Free energy of the hard-core lattice gas on the bisected hexagonal lattice

The infinite bisected hexagonal lattice has sites A to F in each cell (x,y). The bonds are A–B, A–C, A–E, A–E(0,−1), A–E(1,−1), A–F(0,−1), B–D(−1,0), B–E, B–E(0,−1), C–D, C–E, C–E(1,−1), D–E, D–E(1,0), D–E(1,−1), D–F, E–F, E–F(−1,0) and their translates, where a bare letter means cell 0. Each site holds n = 0 or 1 particles. The Boltzmann weight has a factor (1 − nᵢnⱼ) for each bond and 2^nᵢ for each site. Z sums these weights on a box of N sites with free boundaries. Bound p = lim (ln Z)/N, which is −βf per site.

Bounds are rounded outwards (lower ones down, upper ones up). Gaps and percentages come from the printed numbers.

Give the states 0, 1 independent probabilities (1, 0) on A, D and E; (1/3, 2/3) on B, C and F, which breaks no exclusion. By Gibbs–Bogoliubov, p is at least any state's entropy plus its mean log weight, here 0.3183 + (1/3) ln 2, so p ≥ 0.5493.

Order the sites by y, then x, then letter, and write the weight as a product of one factor W per site, which depends on that site and on a few earlier ones, its shield. Summing over the last site turns its W into a number R(shield), and so on backwards, so each site multiplies Z by between min R and max R. Moving a positive factor from some sites in one W to their translates in another leaves p unchanged, and can make R more even. Each site is numbered 0, and its shield 1, 2, … is the first k of its list, but always includes those before the semicolon, with which it interacts.
A: E(1,−1), F(0,−1), E(0,−1); D(−1,0), F(−1,0), E(−1,0), E(2,−1), F(1,−1), E(3,−1), E(−2,0)
B: A, D(−1,0), E(0,−1); F(−1,0), E(1,−1), E(−1,0), E(2,−1), F(1,−1), E(3,−1), E(−2,0)
C: A, E(1,−1); F(−1,0), B, D(−1,0), E(−1,0), E(2,−1), F(1,−1), E(3,−1), F(2,−1)
D: C, E(1,−1); F(−1,0), A, B, D(−1,0), E(2,−1), F(1,−1), E(−1,0), E(3,−1)
E: D, C, B, A, F(−1,0), D(−1,0); E(−1,0), E(2,−1), E(1,−1), F(1,−1)
F: E, D; E(2,−1), E(1,−1), F(1,−1), E(3,−1), F(2,−1), E(−1,0), F(−1,0), E(4,−1)
States that break an exclusion within the shield cannot occur, and are left out.

With nothing moved, only the sites that interact with site 0 matter.
A: With the exclusion already obeyed on 1–2 and 2–3, W = (1 − n₀n₁)(1 − n₀n₂)(1 − n₀n₃) · 2^n₀, so R(000) = 1 + 2 = 3, and otherwise R = 1.
B: With the exclusion already obeyed on 1–3 and 2–3, W = (1 − n₀n₁)(1 − n₀n₂)(1 − n₀n₃) · 2^n₀, so R(000) = 1 + 2 = 3, and otherwise R = 1.
C: With the exclusion already obeyed on 1–2, W = (1 − n₀n₁)(1 − n₀n₂) · 2^n₀, so R(00) = 1 + 2 = 3, R(01) = R(10) = 1.
D: With the exclusion already obeyed on 1–2, W = (1 − n₀n₁)(1 − n₀n₂) · 2^n₀, so R(00) = 1 + 2 = 3, R(01) = R(10) = 1.
E: With the exclusion already obeyed on 1–2, 2–4, 3–4, 3–6 and 5–6, W = (1 − n₀n₁)(1 − n₀n₂)(1 − n₀n₃)(1 − n₀n₄)(1 − n₀n₅)(1 − n₀n₆) · 2^n₀, so R(000000) = 1 + 2 = 3, and otherwise R = 1.
F: With the exclusion already obeyed on 1–2, W = (1 − n₀n₁)(1 − n₀n₂) · 2^n₀, so R(00) = 1 + 2 = 3, R(01) = R(10) = 1.
Hence 1 × 1 × 1 × 1 × 1 × 1 ≤ e^(6p) ≤ 3 × 3 × 3 × 3 × 3 × 3, and 0.000 ≤ p ≤ 1.099.

At k = 2, move factors from 1 of B to 0 of A; 2 of B to 0 of D; 3 of B to 0 of E; 1 of C to 0 of A; 2 of C to 0 of E; 1 of D to 0 of C; 2 of D to 0 of E; 2 of F to 0 of D and 1 of F to 0 of E.
A: With the exclusion already obeyed on 1–2 and 2–3, W = (1 − n₀n₁)(1 − n₀n₂)(1 − n₀n₃) · 2^n₀ · (4/7)^n₀ · (2/5)^n₀, so R(000) = 1 + 16/35 = 51/35, and otherwise R = 1.
B: With the exclusion already obeyed on 1–3 and 2–3, W = (1 − n₀n₁)(1 − n₀n₂)(1 − n₀n₃) · 2^n₀ · (7/4)^(n₁ + n₂) · 3^n₃, so R(000) = R(001) = 1 + 2 = 3, R(010) = R(100) = 7/4, R(110) = 49/16.
C: With the exclusion already obeyed on 1–2, W = (1 − n₀n₁)(1 − n₀n₂) · 2^n₀ · (5/2)^(n₁ + n₂) · (5/7)^n₀, so R(00) = 1 + 10/7 = 17/7, R(01) = R(10) = 5/2.
D: With the exclusion already obeyed on 1–2, W = (1 − n₀n₁)(1 − n₀n₂) · 2^n₀ · (4/7)^n₀ · (7/5)^(n₁ + n₂) · (1/3)^n₀, so R(00) = 1 + 8/21 = 29/21, R(01) = R(10) = 7/5.
E: With the exclusion already obeyed on 1–2, 2–4, 3–4, 3–6 and 5–6, W = (1 − n₀n₁)(1 − n₀n₂)(1 − n₀n₃)(1 − n₀n₄)(1 − n₀n₅)(1 − n₀n₆) · 2^n₀ · (1/3)^(2n₀) · (2/5)^n₀ · (5/7)^n₀, so R(000000) = 1 + 4/63 = 67/63, and otherwise R = 1.
F: With the exclusion already obeyed on 1–2, W = (1 − n₀n₁)(1 − n₀n₂) · 2^n₀ · 3^(n₁ + n₂), and R = 1 + 2 = 3 always.
Hence 1 × 7/4 × 17/7 × 29/21 × 1 × 3 ≤ e^(6p) ≤ 51/35 × 49/16 × 5/2 × 7/5 × 67/63 × 3, and 0.478 ≤ p ≤ 0.652.

Next, arbitrary moved factors are optimized for each side separately, the lower one by a local search. The upper bound is then the Markov entropy decomposition, which replaces the entropy per site by that of a site given its shield. Gaps are relative to Δ ≈ 0.580, the midpoint of the best bounds.
k | shield states | p ≥ | p ≤ | gap/Δ | time
2 | 40 | 0.576 | 0.603 | 4.7% | 0.3 s
3 | 49 | 0.576 | 0.602 | 4.5% | 0.4 s
4 | 65 | 0.5767 | 0.5839 | 1.2% | 0.4 s
5 | 87 | 0.5769 | 0.5836 | 1.2% | 0.5 s
6 | 119 | 0.5770 | 0.5835 | 1.1% | 0.5 s
7 | 207 | 0.5770 | 0.5834 | 1.1% | 0.8 s
8 | 316 | 0.57939 | 0.58034 | 0.16% | 1 s
9 | 511 | 0.57977 | 0.57990 | 0.022% | 0.9 s
10 | 914 | 0.57977 | 0.57990 | 0.022% | 4 s

The Bethe approximation, 0.5812, lies 0.22% of Δ above the best upper bound. At k = 9, the upper bound is 1.099 with nothing moved, 0.6027 with one-site factors, 0.58039 with pairs, 0.57991 with triples and 0.57990 with four-site factors, as with all factors.

The local distribution that attains the k = 10 upper bound has, uncertified, ⟨nᵢ⟩ = 0.305, against 0.333 in the product state. With the weight 2^(nᵢ) changed to w^(nᵢ), w = 100/51 gives p ≤ 0.57389 and w = 51/25 gives p ≤ 0.58595. As p is convex in ln w, with slope ⟨nᵢ⟩, chords to p ≥ 0.57977 prove 0.296 ≤ ⟨nᵢ⟩ ≤ 0.313, averaged over sites. For the entropy s = p − ⟨nᵢ⟩ ln(2) that means 0.362 ≤ s ≤ 0.375, out of ln 2 = 0.693.